A sum of squares for free fermions on a graph of six sites and six bonds

The c are fermion operators, and n = c†c. There are N particles. Enclose the lowest eigenvalue E₀ of
  (a) H = −n₁ − n₃ − 2n₄ − (c†₁c₂ + c†₂c₃ + c†₂c₄ + c†₄c₅ + c†₄c₆ + c†₅c₆ + h.c.); N = 2
  (b) H = −2n₂ − 2n₄ − (c†₁c₂ + c†₂c₃ + c†₂c₄ + c†₄c₅ + c†₄c₆ + 3c†₅c₆ + h.c.); N = 2

Bounds are rounded outwards (lower ones down, upper ones up). Unless stated otherwise, percentages come from the rounded numbers as printed.

(a) The aim is to write the energy as a constant plus squares A†A, whose means cannot be negative. H is unchanged by complex conjugation and the site permutations (1 3) and (5 6). Average the ground state over the group that these generate, and write ≃ between operators that then have equal means. Then H ≃ −2n₁ − 2n₄ − 4c†₁c₂ − 2c†₂c₄ − 4c†₄c₅ − 2c†₅c₆. Take
  A₁ = 2c₂ − 2c₃ + c₅ − 2c₆
    A₁†A₁ = 4n₂ + 4n₃ + n₅ + 4n₆ − (4c†₂c₃ − 2c†₂c₅ + 4c†₂c₆ + 2c†₃c₅ − 4c†₃c₆ + 2c†₅c₆ + h.c.) ≃ 4n₁ + 4n₂ + 5n₅ − 8c†₁c₂ + 4c†₁c₅ − 4c†₂c₅ − 4c†₅c₆
  A₂ = c₁ − 4c₂ + c₃ + 5c₄ − 8c₆
    A₂†A₂ = n₁ + 16n₂ + n₃ + 25n₄ + 64n₆ − (4c†₁c₂ − c†₁c₃ − 5c†₁c₄ + 8c†₁c₆ + 4c†₂c₃ + 20c†₂c₄ − 32c†₂c₆ − 5c†₃c₄ + 8c†₃c₆ + 40c†₄c₆ + h.c.) ≃ 2n₁ + 16n₂ + 25n₄ + 64n₅ − 16c†₁c₂ + 2c†₁c₃ + 20c†₁c₄ − 32c†₁c₅ − 40c†₂c₄ + 64c†₂c₅ − 80c†₄c₅
  A₃ = c†₁ + 2c†₂ + c†₃ + 5c†₄ + 2c†₅ + 2c†₆
    A₃†A₃ = 39 − n₁ − 4n₂ − n₃ − 25n₄ − 4n₅ − 4n₆ − (2c†₁c₂ + c†₁c₃ + 5c†₁c₄ + 2c†₁c₅ + 2c†₁c₆ + 2c†₂c₃ + 10c†₂c₄ + 4c†₂c₅ + 4c†₂c₆ + 5c†₃c₄ + 2c†₃c₅ + 2c†₃c₆ + 10c†₄c₅ + 10c†₄c₆ + 4c†₅c₆ + h.c.) ≃ 39 − 2n₁ − 4n₂ − 25n₄ − 8n₅ − 8c†₁c₂ − 2c†₁c₃ − 20c†₁c₄ − 16c†₁c₅ − 20c†₂c₄ − 16c†₂c₅ − 40c†₄c₅ − 8c†₅c₆
  (Σn − 2) ≃ −2 + 2n₁ + n₂ + n₄ + 2n₅, whose mean is 0
Let W = 12A₁†A₁ + A₂†A₂ + A₃†A₃ − 60(Σn − 2), and compare it with the energy term by term:
operator | coefficient in W | in 30H
c†₁c₂ | 12·(−8) − 16 − 8 = −120 | −120
c†₂c₄ | −40 − 20 = −60 | −60
c†₄c₅ | −80 − 40 = −120 | −120
c†₅c₆ | 12·(−4) − 8 = −56 | −60
n₁ | 12·4 + 2 − 2 − 60·2 = −72 | −60
n₄ | 25 − 25 − 60 = −60 | −60
n₂ | 12·4 + 16 − 4 − 60 = 0 | 0
c†₂c₅ | 12·(−4) + 64 − 16 = 0 | 0
c†₁c₅ | 12·4 − 32 − 16 = 0 | 0
n₅ | 12·5 + 64 − 8 − 60·2 = −4 | 0
c†₁c₃ | 2 − 2 = 0 | 0
c†₁c₄ | 20 − 20 = 0 | 0
1 | 39 − 60·(−2) = 159 | 0
So 30H ≃ W − 159 + 12n₁ + 4n₅ − 4c†₅c₆. As ⟨W⟩ ≥ 0 and products of n's have means in [0, 1] and the other terms in [−½, ½], E₀ ≥ (−159 − 2)/30 = −161/30 ≥ −5.3667.

For an upper bound, fill the orthogonal orbitals (2, 2, 2, 1, 0, 0) and (−1, 0, −1, 4, 2, 2). Then γᵢⱼ = ⟨c†ᵢcⱼ⟩ is the sum of vᵢvⱼ/|v|² over the orbitals v, so γ₁₁ = γ₃₃ = 9/26, γ₂₂ = γ₁₂ = γ₂₃ = γ₄₅ = γ₄₆ = 4/13, γ₄₄ = 9/13, γ₅₅ = γ₆₆ = γ₂₄ = γ₅₆ = 2/13. This gives −8·(4/13) − 4·(2/13) = −40/13 from the hopping and −2·(9/26) − 2·(9/13) = −27/13 from the site terms. So ⟨H⟩ = −67/13 ≤ −5.1538.

Hence −5.3667 ≤ E₀ ≤ −5.1538, a gap of 6.9% of the energy that the trial state gains by hopping (3.077). Numerically (uncertified) E₀ ≈ −5.1623, so the lower bound has 96% of the slack. Of the unrounded lower bound's slack in the ground state, in shares rounded to add up, the squares in turn hold 2%, under 1%, 1%, and the leftover terms 97%.

(b) Average as before. Then H ≃ −2n₂ − 2n₄ − 4c†₁c₂ − 2c†₂c₄ − 4c†₄c₅ − 6c†₅c₆. Take
  A₁ = c₂ − 2c₄ + 4c₅ − 2c₆
    A₁†A₁ = n₂ + 4n₄ + 16n₅ + 4n₆ − (2c†₂c₄ − 4c†₂c₅ + 2c†₂c₆ + 8c†₄c₅ − 4c†₄c₆ + 8c†₅c₆ + h.c.) ≃ n₂ + 4n₄ + 20n₅ − 4c†₂c₄ + 4c†₂c₅ − 8c†₄c₅ − 16c†₅c₆
  A₂ = 3c₂ − 8c₃
    A₂†A₂ = 9n₂ + 64n₃ − (24c†₂c₃ + h.c.) ≃ 64n₁ + 9n₂ − 48c†₁c₂
  A₃ = 3c†₂ + 4c†₄ + 3c†₅ + 3c†₆
    A₃†A₃ = 43 − 9n₂ − 16n₄ − 9n₅ − 9n₆ − (12c†₂c₄ + 9c†₂c₅ + 9c†₂c₆ + 12c†₄c₅ + 12c†₄c₆ + 9c†₅c₆ + h.c.) ≃ 43 − 9n₂ − 16n₄ − 18n₅ − 24c†₂c₄ − 36c†₂c₅ − 48c†₄c₅ − 18c†₅c₆
  (Σn − 2) ≃ −2 + 2n₁ + n₂ + n₄ + 2n₅, whose mean is 0
Let W = 18A₁†A₁ + 5A₂†A₂ + 2A₃†A₃ − 162(Σn − 2):
operator | in W | in 60H
c†₁c₂ | 5·(−48) = −240 | −240
c†₂c₄ | 18·(−4) + 2·(−24) = −120 | −120
c†₄c₅ | 18·(−8) + 2·(−48) = −240 | −240
c†₅c₆ | 18·(−16) + 2·(−18) = −324 | −360
n₂ | 18 + 5·9 + 2·(−9) − 162 = −117 | −120
n₄ | 18·4 + 2·(−16) − 162 = −122 | −120
c†₂c₅ | 18·4 + 2·(−36) = 0 | 0
n₅ | 18·20 + 2·(−18) − 162·2 = 0 | 0
n₁ | 5·64 − 162·2 = −4 | 0
1 | 2·43 − 162·(−2) = 410 | 0
So 60H ≃ W − 410 + 4n₁ − 3n₂ + 2n₄ − 36c†₅c₆. Thus E₀ ≥ (−410 − 3 − 18)/60 = −431/60 ≥ −7.1834.

For an upper bound, take the state (unnormalized; a ket lists its sites' occupations, and its own creation operators stand in the order of those sites):
  2|100100⟩ + 2|100010⟩ + 2|100001⟩ + 5|010100⟩ + 6|010010⟩ + 6|010001⟩ + 2|001100⟩ + 2|001010⟩ + 2|001001⟩ + 3|000110⟩ + 3|000101⟩ on sites 1, 2, 3, 4, 5 and 6, with ⟨c†₁c₂⟩ = ⟨c†₂c₃⟩ = 34/139, ⟨c†₂c₄⟩ = 36/139, ⟨c†₄c₅⟩ = ⟨c†₄c₆⟩ = 38/139, ⟨c†₅c₆⟩ = 53/139, ⟨n₂⟩ = 97/139, ⟨n₄⟩ = 51/139
This gives −4·(34/139) − 2·(36/139) − 4·(38/139) − 6·(53/139) = −678/139 from the hopping and −2·(97/139) − 2·(51/139) = −296/139 from the site terms. So ⟨H⟩ = −974/139 ≤ −7.0071.

Hence −7.1834 ≤ E₀ ≤ −7.0071, a gap of 3.6% of the energy that the trial state gains by hopping (4.878). Numerically E₀ ≈ −7.0211, so the lower bound has 92% of the slack. The squares hold 5%, 8%, 21%, and the leftover terms 66%.